A ground-state mean from energy bounds: a Kitaev–Γ model on a star with three arms

Each site has a spin ½ with Pauli matrices X, Y, Z, and a string is a product of these. Enclose ⟨O⟩ in any ground state, for
  H = −3Y₁Y₂ − 4X₁X₃ − 3Z₁Z₄ − X₁Z₂ − Z₁X₂ + Y₁Z₃ + Z₁Y₃ − X₁Y₄ − Y₁X₄
    O = Y₁Y₂

Bounds are rounded outwards (lower ones down, upper ones up). Percentages come from the rounded numbers as printed.

For an upper bound, start from the uniform mixture with X₁Z₂ = X₁X₃ = X₁Y₄ = 1. With c = cos θ and s = sin θ, U = exp(iθG/2) has U†PU = cP + i·sPG if P anticommutes with G. Apply U in turn for
  G = Z₁Y₂X₃, c₁ = 4/5, s₁ = −3/5
  G = Z₁X₃X₄, c₂ = 4/5, s₂ = −3/5
  G = Z₁Z₂Z₃, c₃ = 15/17, s₃ = 8/17
Only products of the fixed strings have nonzero means in the starting state, so ⟨Y₁Y₂⟩ = −s₁c₂ = 12/25, ⟨X₁X₃⟩ = c₁c₂ = 16/25, ⟨Z₁Z₄⟩ = −s₂ = 3/5, ⟨X₁Z₂⟩ = c₂c₃ = 12/17, ⟨Z₁X₂⟩ = −s₁c₃ = 9/17, ⟨Y₁Z₃⟩ = −c₂s₃ = −32/85, ⟨Z₁Y₃⟩ = −c₁s₃ = −32/85, ⟨X₁Y₄⟩ = c₁c₃ = 12/17, ⟨Y₁X₄⟩ = −c₁s₂c₃ = 36/85. This gives ⟨H⟩ = −3·(12/25) − 4·(16/25) − 3·(3/5) − 12/17 − 9/17 − 32/85 − 32/85 − 12/17 − 36/85 = −758/85 ≤ −8.9176.

If K = H + λO has ⟨K⟩ ≥ L in every state, then in a ground state λ⟨O⟩ is at least L minus the trial energy.

For λ = 2, K = −Y₁Y₂ − 4X₁X₃ − 3Z₁Z₄ − X₁Z₂ − Z₁X₂ + Y₁Z₃ + Z₁Y₃ − X₁Y₄ − Y₁X₄. On any set of mutually anticommuting strings P, Σ⟨P⟩² ≤ 1, because the operator Σ⟨P⟩P has the mean Σ⟨P⟩² and squares to that same number. These inequalities can be added with weights. The weighted sets
  3 × {X₁Z₂, Z₁Y₃, Y₁X₄}
  2 × {X₁X₃, Z₁X₂, Y₁X₄}
  10 × {Y₁Y₂, X₁X₃, Z₁Z₄}
  1 × {Z₁Z₄, X₁Z₂, Y₁Z₃}
  3 × {Z₁X₂, Y₁Z₃, X₁Y₄}
add up to 10⟨Y₁Y₂⟩² + 12⟨X₁X₃⟩² + 11⟨Z₁Z₄⟩² + 4⟨X₁Z₂⟩² + 5⟨Z₁X₂⟩² + 4⟨Y₁Z₃⟩² + 3⟨Z₁Y₃⟩² + 3⟨X₁Y₄⟩² + 5⟨Y₁X₄⟩² ≤ 19. By Cauchy–Schwarz, with each squared coupling divided by its coefficient in that sum,
  ⟨K⟩² ≤ 19·(1/10 + 16/12 + 9/11 + 1/4 + 1/5 + 1/4 + 1/3 + 1/3 + 1/5) = 798/11,
so ⟨O⟩ ≥ (−√(798/11) + 8.9176)/2 ≥ 0.200.

For λ = −4, K = −7Y₁Y₂ − 4X₁X₃ − 3Z₁Z₄ − X₁Z₂ − Z₁X₂ + Y₁Z₃ + Z₁Y₃ − X₁Y₄ − Y₁X₄. The weighted sets
  2 × {X₁Z₂, Z₁Y₃, Y₁X₄}
  10 × {Y₁Y₂, X₁X₃, Z₁Z₄}
  2 × {Z₁X₂, Y₁Z₃, X₁Y₄}
  1 × {Y₁Y₂, Z₁Y₃, X₁Y₄}
add up to 11⟨Y₁Y₂⟩² + 10⟨X₁X₃⟩² + 10⟨Z₁Z₄⟩² + 2⟨X₁Z₂⟩² + 2⟨Z₁X₂⟩² + 2⟨Y₁Z₃⟩² + 3⟨Z₁Y₃⟩² + 3⟨X₁Y₄⟩² + 2⟨Y₁X₄⟩² ≤ 15. By Cauchy–Schwarz,
  ⟨K⟩² ≤ 15·(49/11 + 16/10 + 9/10 + 1/2 + 1/2 + 1/2 + 1/3 + 1/3 + 1/2) = 3175/22,
so ⟨O⟩ ≤ (√(3175/22) − 8.9176)/4 ≤ 0.774.

Hence 0.200 ≤ ⟨O⟩ ≤ 0.774, which is 29% of [−1, 1]. Numerically (uncertified) ⟨O⟩ ≈ 0.498, on average over the degenerate ground states.